Two-sided Dirac bounds for a muon bound to an exponential O nucleus

In the continuum in three dimensions (ħ = c = 1, unit mass), the radial Dirac equations are G′ + κG/r = (1 + E − V)F and F′ − κF/r = (1 − E + V)G, with V = −0.0584[1/r − (1/r + 1.4)e^(−2.8r)]. This models a fixed nucleus with Z = 8, with rounded parameters and no other forces, and mc² is taken as 105.7 MeV. Bound the lowest level above −1 for κ = −1 (1s1/2) and κ = 1 (2p1/2). Errors are relative to the binding energy 1 − E.

Bounds are rounded outwards (lower ones down, upper ones up). Errors come from the printed numbers.

Eliminating F shows that Q = ∫[(G′ + κG/r)²/(1 + E − V) + (1 − E + V)G²] dr vanishes on an eigenfunction. Its denominator is positive for E > −1, as V ≤ 0. Completing the square with any guess y(r) for −F/G gives Q ≥ ∫(1 + y²)(L − E)G² dr, where L = V + (1 − y² + y′ − 2κy/r)/(1 + y²). So E ≥ inf L. Since Q falls as E rises, any G with Q < 0 at a trial energy under 1 puts a level below it (Talman's minimax). Averages are taken in G². From a simple start, and with coefficients from convex optimization, each step adds the term that does best and can be rounded and proved in interval arithmetic, with near ties going to the shorter formula. A few of the others, picked by rank, are compared with it, using unrounded and uncertified optima. The tables give L at a few radii, the lower bound's error, and the time to round and prove it. Errors are measured from the middle of a validated node count's interval.

Take κ = −1 (1s1/2). As V ≥ −0.0584/r, E ≥ √(1 − 0.0584²) ≥ 0.998293 (0.63%).
1. With y = 0.02923, y′ + 2y/r = 0.05846/r and L ≥ 0.998292, tightest at r = ∞.
2. Adding r/√(1 + r²) removes 60% of the error. That gain would be 2.4% as large with e^(−0.5r) and under 1% with e^(−0.02r). The constant drops out. With y = 0.02913r/√(1 + r²), y′ + 2y/r = 0.02913(3 + 2r²)/(1 + r²)^(3/2) and L ≥ 0.998299, tightest at r ≈ 18.
3. Adding r/√(400 + r²) removes 50% of the error. That gain would be 93% as large with r/(2 + r) and 17% with r/(100 + r). With y = 0.029r/√(1 + r²) + 0.000143r/√(400 + r²), y′ + 2y/r = 0.029(3 + 2r²)/(1 + r²)^(3/2) + 0.000286(600 + r²)/(400 + r²)^(3/2) and L ≥ 0.9983013, tightest at r ≈ 8.8 and 50.
A node count gives 0.998303644 < E < 0.998303645.
step | L(4) | L(11) | L(23) | L(41) | L(70) | error | time
1 | 0.998297 | 0.998294 | 0.998293 | 0.998293 | 0.998293 | 0.69% | 20 ms
2 | 0.9983394 | 0.9983009 | 0.9982993 | 0.9983007 | 0.9983020 | 0.27% | 90 ms
3 | 0.9983064 | 0.9983016 | 0.9983019 | 0.9983014 | 0.9983015 | 0.14% | 0.2 s
G = r e^(−0.058r) has ⟨V⟩ ≈ −0.0033766928 and ⟨0.058²/(1.9983039 − V)⟩ ≈ 0.0016805918, whose sum is below −0.0016961, so E ≤ 0.9983039 (0.015%). G = r^1.02 e^(−0.0591r) has ⟨V⟩ ≈ −0.0033741024 and ⟨(0.02/r − 0.0591)²/(1.99830382 − V)⟩ ≈ 0.0016779210, whose sum is below −0.00169618, so E ≤ 0.99830382 (0.010%). The Schrödinger equation gives about 0.99830499, rest mass included, which these bounds exclude even without the node count.

Take κ = 1 (2p1/2).
1. With y = −1.44/r + 0.0142, y′ − 2y/r = 4.32/r² − 0.0284/r and L ≥ 0.99956, tightest at r ≈ 69.
2. Adding r/(25 + r²) removes 99% of the error. That gain would be 93% as large with r/(5 + r). With y = −1.441/r + 0.0146 − 0.05704r/(25 + r²), y′ − 2y/r = 4.323/r² − 0.0292/r + 0.05704(25 + 3r²)/(25 + r²)² and L ≥ 0.99957303, tightest at r ≈ 80.
3. Adding e^(−0.05r) removes 31% of the error. That gain would be 96% as large with r/(2500 + r²). With y = −1.441/r + 0.014609 − 0.05793r/(25 + r²) + 0.000084e^(−0.05r), y′ − 2y/r = 4.323/r² − 0.029218/r + 0.05793(25 + 3r²)/(25 + r²)² − 0.0000042(40 + r)e^(−0.05r)/r and L ≥ 0.99957309, tightest at r ≈ 21 and 59.
A node count gives 0.9995732261 < E < 0.9995732262.
step | L(20) | L(48) | L(80) | L(120) | L(200) | error | time
1 | 0.999769 | 0.999567 | 0.999561 | 0.999567 | 0.999576 | 3.1% | 0.1 s
2 | 0.99957308 | 0.99957315 | 0.99957303 | 0.99957309 | 0.99957325 | 0.046% | 0.3 s
3 | 0.99957310 | 0.99957310 | 0.99957310 | 0.99957310 | 0.99957310 | 0.032% | 0.4 s
G = r² e^(−0.029r) has ⟨V⟩ ≈ −0.00084679957 and ⟨(3/r − 0.029)²/(1.999573258 − V)⟩ ≈ 0.00042005747, whose sum is below −0.000426742, so E ≤ 0.999573258 (0.0075%).

Without the node counts, the best bounds above put E(1) − E(−1) between 0.13416 and 0.13445 MeV.